A particle in an octomino

· · A B C
D E F · ·
G H · · ·

A to H are unit squares. Bound the lowest eigenvalue λ of the continuum −∇² in the lettered region, with ψ = 0 on its walls. Where is the coarse lower bound's slack?

Bounds are rounded outwards (lower ones down, upper ones up). Gaps come from the printed bounds.

Enlarging the region lowers λ, so the enclosing 5×3 box gives λ ≥ π²(1/25 + 1/9) ≥ 1.491. Rounding it into a disc of the same area 8 also lowers it (Faber–Krahn), so λ ≥ 2.4048²π/8 ≥ 2.271. Along a wall-to-wall chord of length ℓ, the kinetic energy is at least π²/ℓ² per unit probability. Summed over the axis-parallel chords through a point, 1/ℓ² is 1/9 + 1/4 = 13/36 in A, D, E and F; 1/4 + 1/4 = 1/2 in G and H; 1/9 + 1 = 10/9 in B and C. So λ ≥ 13π²/36 ≥ 3.564.

The inscribed 2×2 rectangle DEGH gives λ ≤ π²/2 ≤ 4.935. A better trial state mixes the normalized ground states of two rectangles, each extended by zero: u₁ on DEGH (2×2, level 4.935) and u₂ on DEF (3×1, level 10.97). Where they overlap, (∫uᵢuⱼ, ∫∇uᵢ·∇uⱼ) is (0.486, 1.74) for u₁u₂. These are rounded to the safe side, and ψ = 10u₁ + u₂ has ∫ψ² ≥ 110.72 and ∫|∇ψ|² ≤ 539.27, so λ ≤ 4.871.

Hersch's method gives each shared edge its own number p, and adds p∫ψ² over that edge to the energy on one side and −p∫ψ² on the other, which changes nothing in total. Each square then separates into intervals with these Robin coefficients at their ends (∞ at walls), and λ is at least the lowest square's level. The table gives each interval's two coefficients and its ground state, with rounded constants and coordinates measured within the square, and adds up the exact levels, each rounded down.

square | x ends: ground state | y ends: ground state | level ≥
A | (∞, 2.3): sin(2.35x) | (−1.3, ∞): sinh(0.978(1−y)) | 5.50 − 0.96 = 4.54
B | (−2.3, 2.3): exp(−2.3x) | (∞, ∞): sin(πy) | −5.29 + 9.86 = 4.57
C | (−2.3, ∞): sinh(2.25(1−x)) | (∞, ∞): sin(πy) | −5.06 + 9.86 = 4.80
D | (∞, −0.2): sin(1.43x) | (−0.1, ∞): sin(1.50(1−y)) | 2.05 + 2.26 = 4.31
E | (0.2, 1): cos(0.990x − 0.20) | (0.5, ∞): sin(1.84(1−y)) | 0.97 + 3.37 = 4.34
F | (−1, ∞): (1−x) | (∞, 1.3): sin(2.12y) | 4.49
G | (∞, −0.3): sin(1.35x) | (∞, 0.1): sin(1.63y) | 1.82 + 2.66 = 4.48
H | (0.3, ∞): sin(1.74(1−x)) | (∞, −0.5): sin(1.17y) | 3.03 + 1.35 = 4.38

Hence λ ≥ 4.31, set by D. Subdividing tightens this. Each row below uses the optimal p on its grid for the lower bound, and Rayleigh–Ritz with piecewise biquadratic functions for the upper one. Graded parts grow as 1:3:5:… from both ends.

parts per side | numbers p | functions | lower | upper | gap/upper | time
1 | 8 | 17 | 4.39 | 4.75 | 7.6% | 6 ms
2 equal | 48 | 97 | 4.56 | 4.70 | 3.0% | 10 ms
4 equal | 224 | 449 | 4.627 | 4.685 | 1.2% | 30 ms
8 equal | 960 | 1921 | 4.656 | 4.681 | 0.53% | 90 ms
8 graded | 960 | 1921 | 4.666 | 4.679 | 0.28% | 90 ms
16 graded | 3968 | 7937 | 4.6745 | 4.6780 | 0.075% | 0.4 s

The certificate's 4.31 closes 67% of the gap between the chords' 3.564 and the upper bound 4.6780.

With undivided squares, the best p makes all 8 levels equal, and their Lagrange multipliers act as probabilities. On the best trial state the 8 inequalities have a total slack of 4.6780 − 4.39 ≈ 0.29. The shares, uncertified, are:

square | multiplier | trial probability | slack
E | 33.6% | 30.5% | 67.3%
H | 22.6% | 24.1% | 7.6%
D | 17.3% | 22.2% | 0.4%
G | 17.8% | 21.4% | 1.5%
F | 6.2% | 1.7% | 21.0%
A | 2.1% | 0.1% | 2.1%
the other two together | 0.4% | <0.1% | 0.1%